A sum of squares for two coupled anharmonic coordinates

(a) A particle in two dimensions has H = −∇² + V with V = 4x⁴ + 4x²y² + 4y⁴ − x²/2 + 4y² (ħ²/2m = 1). E₀ is its lowest energy. Enclose E₀ between a sum of squares and a Gaussian.
(b) As in (a), with V = 4x⁴ + 4x²y² + 4y⁴ − 2x² + 4y².
(c) As in (a), with V = 4x⁴ + 4x²y² + 4y⁴ − 4x² + 4y².

Bounds are rounded outwards (lower ones down, upper ones up). Gaps and percentages come from the rounded numbers as printed.

(a) For any real vector field W, H = ΣAᵢ†Aᵢ + U with Aᵢ = ∂ᵢ + Wᵢ and U = V + div W − |W|². So E₀ ≥ min U.

W = (2x, 2y) has div W = 4 and |W|² = 4x² + 4y², so
  U = 4x⁴ + 4x²y² + 4y⁴ − 9x²/2 + 4
    = 4(x² + y²/4 − 9/16)² + (15/4)(y² + 1/60)² + 2x²y² + y² + 41/15
and E₀ ≥ 41/15 > 2.73.

W = (3x/2, 5y/2) has div W = 4 and |W|² = 9x²/4 + 25y²/4, so
  U = 4x⁴ + 4x²y² + 4y⁴ − 11x²/4 − 9y²/4 + 4
    = 4(x² + y²/2 − 11/32)² + 3(y² − 7/48)² + 665/192
and E₀ ≥ 665/192 > 3.46.

Upper bound. Let ψ² be Gaussian with variances (α, β) and mean 0, so that its kinetic energy is 1/(4α) + 1/(4β). Here ⟨V⟩ = 12α² + 4αβ + 12β² − α/2 + 4β. With α = 1/4 and β = 1/6, E₀ ≤ (1 + 3/2) + (3/4 + 1/6 + 1/3 − 1/8 + 2/3) = 103/24 < 4.30.

So 3.46 ≤ E₀ ≤ 4.30, a gap of 20% of the zero-point energy (4.22). Numerically (uncertified) E₀ ≈ 4.208. On the same scale the lower bounds 2.73 and 3.46 miss it by 35% and 18%, and the upper by 2.2%.

(b) W = (2x, 2y) has div W = 4 and |W|² = 4x² + 4y², so
  U = 4x⁴ + 4x²y² + 4y⁴ − 6x² + 4
    = 4(x² + y²/2 − 3/4)² + 3y⁴ + 3y² + 7/4
and E₀ ≥ 7/4 = 1.75.

W = (4x/3, 8y/3) has div W = 4 and |W|² = 16x²/9 + 64y²/9, so
  U = 4x⁴ + 4x²y² + 4y⁴ − 34x²/9 − 28y²/9 + 4
    = 4(x² + y²/2 − 17/36)² + 3(y² − 11/54)² + 725/243
and E₀ ≥ 725/243 > 2.98.

Upper bound. Here ⟨V⟩ = 12α² + 4αβ + 12β² − 2α + 4β. With α = 1/4 and β = 1/6, E₀ ≤ (1 + 3/2) + (3/4 + 1/6 + 1/3 − 1/2 + 2/3) = 47/12 < 3.92.

So 2.98 ≤ E₀ ≤ 3.92, a gap of 23% of the zero-point energy (4.10). Numerically (uncertified) E₀ ≈ 3.849. On the same scale the lower bounds 1.75 and 2.98 miss it by 51% and 21%, and the upper by 1.7%.

(c) W = (x, y) has div W = 2 and |W|² = x² + y², so
  U = 4x⁴ + 4x²y² + 4y⁴ − 5x² + 3y² + 2
    = 4(x² − 5/8)² + 4y⁴ + 4x²y² + 3y² + 7/16
and E₀ ≥ 7/16 > 0.43.

W = (x, 8y/3) has div W = 11/3 and |W|² = x² + 64y²/9, so
  U = 4x⁴ + 4x²y² + 4y⁴ − 5x² − 28y²/9 + 11/3
    = 4(x² + y²/2 − 5/8)² + 3(y² − 11/108)² + 2015/972
and E₀ ≥ 2015/972 > 2.07.

Upper bound. Here ⟨V⟩ = 12α² + 4αβ + 12β² − 4α + 4β. With α = 1/3 and β = 1/6, E₀ ≤ (3/4 + 3/2) + (4/3 + 2/9 + 1/3 − 4/3 + 2/3) = 125/36 < 3.48.

So 2.07 ≤ E₀ ≤ 3.48, a gap of 33% of the zero-point energy (4.29). Numerically (uncertified) E₀ ≈ 3.288. On the same scale the lower bounds 0.43 and 2.07 miss it by 67% and 28%, and the upper by 4.5%.